Two spin-½ fermions on a ring with two barriers

Two spin-½ fermions (ħ = m = 1) move in the continuum on a ring of circumference 10, with −5 ≤ x ≤ 5, in the potential v(x) = χ[−3, −2] + χ[2, 3], where χ is 1 on its interval and 0 elsewhere. They have the Gaussian repulsion w(r) = 2 exp(−4r²) along the chord r = (10/π)|sin(πΔx/10)|. E is the lowest singlet without flux. What does a flux Φ of half a quantum do?

Bounds, including those on one-particle levels, are rounded outwards (lower ones down, upper ones up). Tabulated gaps come from the printed numbers.

The lowest one-particle levels are:
Φ | orbital | free wavenumber | energy to first order in v | certified at least
0 | 1 | 0 | 0 + 0.2000 | 0.1238
0 | 2, 3 | ±(1/5)π | 0.1974 + 0.2000 ± 0.1871 | 0.2086, 0.5011
0 | 4, 5 | ±(2/5)π | 0.7896 + 0.2000 ± 0.1514 | 0.8326, 1.1537
½ | 1, 2 | ±(1/10)π | 0.0493 + 0.2000 ± 0 | 0.1581, 0.1581
Dropping w gives E ≥ 2 × 0.1238 = 0.2476.

A preliminary trial state gives E ≤ 0.31. Bazley's inequality w ≥ P[P(w + c)⁻¹P]⁻¹P − c holds for any projection P and shift c > 0. If P keeps the orbital products with energy under the cutoff 0.31 + c, all others stay at or above 0.31, and a finite matrix gives the bound. For the orbitals (1,1) alone, ⟨w⟩ ≈ 0.211 would become 1/37.81 − 0.02 ≈ 0.006 at c = 0.02. The cutoff 0.33 keeps one singlet and gives 0.254. The best trial state's main configurations in the first eight orbitals have these uncertified weights.
orbitals | energy | in that matrix's lowest state | in the best trial state
(1,1) | 2 × 0.1238 = 0.2476 | 1.0000 | 0.7653
(2,2) | 2 × 0.2086 = 0.4172 | left out | 0.2291
(3,3) | 2 × 0.5011 = 1.0022 | left out | 0.0039
(4,4) | 2 × 0.8326 = 1.6652 | left out | 0.0011
(5,5) | 2 × 1.1537 = 2.3074 | left out | 0.0004
all others | – | under 0.0005 | 0.0002

Rayleigh–Ritz gives upper bounds, and gaps are relative to w's effect, 0.0591.
c | cutoff | states | lower | upper | gap | time
0.02 | 0.33 | 1 | 0.25 | 0.46 | 355% | 20 ms
0.3 | 0.61 | 3 | 0.288 | 0.315 | 46% | 20 ms
1 | 1.31 | 9 | 0.3016 | 0.3105 | 15% | 20 ms
3 | 3.31 | 25 | 0.3058 | 0.3080 | 3.7% | 20 ms
10 | 10.31 | 83 | 0.30666 | 0.30683 | 0.29% | 30 ms
30 | 30.31 | 249 | 0.306700 | 0.306716 | 0.027% | 60 ms
So 0.306700 ≤ E ≤ 0.306716. Even without w, the enclosures of the orbital energies would leave a gap of 1.6×10⁻⁵. The trial state has ⟨w⟩ ≈ 0.0136 and largest natural occupations 1.531, 0.458, 0.008, 0.002.

The same method encloses the other states.
state | bound without w | main orbitals and weight | lower | upper | minus E
lowest triplet at Φ = 0 | 0.3324 | (1,2), over 99% | 0.333547 | 0.333559 | [0.026831, 0.026859]
lowest singlet at Φ = ½ | 0.3162 | degenerate | 0.328118 | 0.328130 | [0.021402, 0.021430]
lowest triplet at Φ = ½ | 0.3162 | degenerate | 0.317918 | 0.317932 | [0.011202, 0.011232]
The flux raises the ground state by between 0.011202 and 0.011232. The ground state is a singlet at Φ = 0 and a triplet at Φ = ½.

Other repulsions give:
w | ground state at Φ = 0 | at Φ = ½ | shift
0.2 exp(−4r²) | singlet [0.26515, 0.26518] | triplet [0.31647, 0.31649] | [0.05129, 0.05134]
0.5 exp(−4r²) | singlet [0.28145, 0.28148] | triplet [0.31673, 0.31676] | [0.03525, 0.03531]
exp(−4r²) | singlet [0.29537, 0.29539] | triplet [0.31715, 0.31718] | [0.02176, 0.02181]
3 exp(−4r²) | singlet [0.31162, 0.31164] | triplet [0.31859, 0.31861] | [0.00695, 0.00699]